Exactly solvable pieces for the spin-5/2 Heisenberg model on a five-coordinated tetragonal net, J = (1, 1, 1)

Spins 5/2 sit on an infinite five-coordinated tetragonal net. Its 3D cell has eight sites (A1 to A8), and A3(−1,−1,0) is A3 shifted by (−1,−1,0) cells. Each cell's 20 bonds form three symmetry classes:
class 1, J₁ = 1: A1–A3(−1,−1,0), A2–A6(−1,1,0), A4–A8(0,1,0), A5–A7 (making dimers)
class 2, J₂ = 1: A1–A2, A1–A6, A2–A3, A3–A6, A4–A5(0,0,1), A4–A7(1,1,1), A5–A8(1,0,−1), A7–A8(0,−1,−1) (making squares)
class 3, J₃ = 1: A1–A8, A1–A8(0,−1,0), A2–A5, A2–A5(−1,0,0), A3–A4, A3–A4(0,−1,0), A6–A7, A6–A7(1,0,0) (making chains)
H = Σ J Sᵢ·Sⱼ counts each bond once, with ħ = 1. Bound the ground-state energy per site, e.

Decimal bounds are rounded outwards (lower ones down, upper ones up). Gaps and percentages come from the printed numbers.

Let cₖ be the mean of ⟨S·S⟩ over class k. The classes have 1/2, 1 and 1 bonds per site, so e = (1/2)c₁ + c₂ + c₃. An operator inequality on a small piece, averaged over its symmetry copies, constrains c₁, c₂ and c₃ in any state. Minimizing e under such constraints gives a lower bound. A piece's sites are numbered as listed, and a sum of spins shares its letter with its quantum number.

Single bonds allow −35/4 ≤ c₁, c₂, c₃ ≤ 25/4, so e ≥ −175/8, with the optimum c = (−35/4, −35/4, −35/4).

Stars.
(a) On the five-arm star {A1, A2, A6, A8, A8(0,−1,0), A3(−1,−1,0)}, K = S₂+…+S₆ and T = S₁+K give S₁·K = (1/2)T(T+1) − (1/2)K(K+1) − 35/8, with minimum −135/4 at (K, T) = (25/2, 10) (next −125/4 at (23/2, 9), then −115/4 at (21/2, 8)). Its bonds 1–6 (class 1), 1–2, 1–3 (class 2) and 1–4, 1–5 (class 3) give c₁ + 2c₂ + 2c₃ ≥ −135/4, which the last optimum's −175/4 violates.
By (a), e = (1/2)(c₁ + 2c₂ + 2c₃) ≥ −135/8, now at c = (−35/4, −25/4, −25/4).

Complete multipartite pieces.
(b) On the square {A1, A3, A2, A6} (opposite corners first), K = S₁+S₂, L = S₃+S₄ and T = K+L give K·L = (1/2)T(T+1) − (1/2)L(L+1) − (1/2)K(K+1), with minimum −30 at (K, L, T) = (5, 5, 0) (next −29 at (5, 5, 1)). Its four bonds of class 2 give 4c₂ ≥ −30, which the last optimum's −25 satisfies.
They gain nothing, as c = (−35/4, −25/4, −25/4) still satisfies the one inequality kept for these pieces.

Trial states give upper bounds.
Point the spins in a plane, with A1 at 0°, A2 at 155°, A3 at 340°, A4 at 120°, A5 at 275°, A6 at 185°, A7 at 65°, A8 at 220°, and turn them by 240°, 0° and 0° per cell along the three axes. Then c₁ = (25/8)cos 100° + (25/8)cos 150°, c₂ = (25/8)cos 155° + (25/8)cos 175° and c₃ = (25/8)cos 120° + (25/8)cos 140°, so e ≤ −11.5261.
Put A3, A5, A6 and A8 down and A1, A2, A4 and A7 up in every cell. Then 4 of 4, 4 of 8 and 8 of 8 bonds are antiparallel, so c = (−25/4, 0, −25/4) and e ≤ −75/8 = −9.375.
On each antiparallel bond, with i up and j down, now apply exp(−2iθ SˣᵢSʸⱼ), and write s = sin θ, u = cos θ. These gates commute, and a partner of spin S shortens a site's mean spin by u^(2S). Summing 2S over a site's partners gives m = 20. With g = uᵐ⁻¹, a gated bond's ⟨S·S⟩ is multiplied by gᵢgⱼ + s(gᵢ + gⱼ), and any other's by u^(2S) for each partner that its ends don't share:
  c₁ = −(25/4)u³⁸ − (25/2)su¹⁹
  c₂ = −(25/8)u³⁸ + (25/8)u⁴⁰ − (25/4)su¹⁹
  c₃ = −(25/4)u³⁸ − (25/2)su¹⁹
At s = 0.07, c ≈ (−6.52819, −0.43150, −6.52819) and e ≤ −10.2237.

Each row keeps the pieces above it, except in the last column. Gaps run from the exact fractions above to the −11.5261 of the coplanar state, relative to its magnitude.
pieces added | inequalities kept for these pieces (the strongest for each left side) | e ≥ | gap | e ≥ from these and single bonds
single bonds | 6 | −21.8750 | 90% | −21.8750
stars | 13 | −16.8750 | 46% | −16.8750
complete multipartite pieces | 1 | −16.8750 | 46% | −20.6250
The last column also rests on:
  for complete multipartite pieces, e = (1/2)c₁ + c₃ + (1/4)(4c₂) ≥ −35/8 − 35/4 − 15/2 = −165/8
Of the inequalities kept in all rows together, twelve aren't printed above, as no bound in the table needs them.

So −16.8750 ≤ e ≤ −11.5261. With e ≤ −11.5261, the inequalities above force −7.500 ≤ c₂ ≤ 1.599; c₃ ≤ 0.349.

Varying J₃ alone also uses:
  c₁ + 2c₂ ≥ −85/4, from equal weights on the three-arm star {A1, A2, A6, A3(−1,−1,0)}
  c₁ + 2c₃ ≥ −85/4, from equal weights on the three-arm star {A1, A8, A8(0,−1,0), A3(−1,−1,0)}
  2c₂ + 2c₃ ≥ −55/2, from equal weights on the four-arm star {A1, A2, A6, A8, A8(0,−1,0)}
The bound is then a broken line:
J₃ | optimal c | e ≥
0 to 1 | (−35/4, −25/4, −25/4) | −85/8 − (25/4)J₃
1 to 2 | (−25/4, −25/4, −15/2) | −75/8 − (15/2)J₃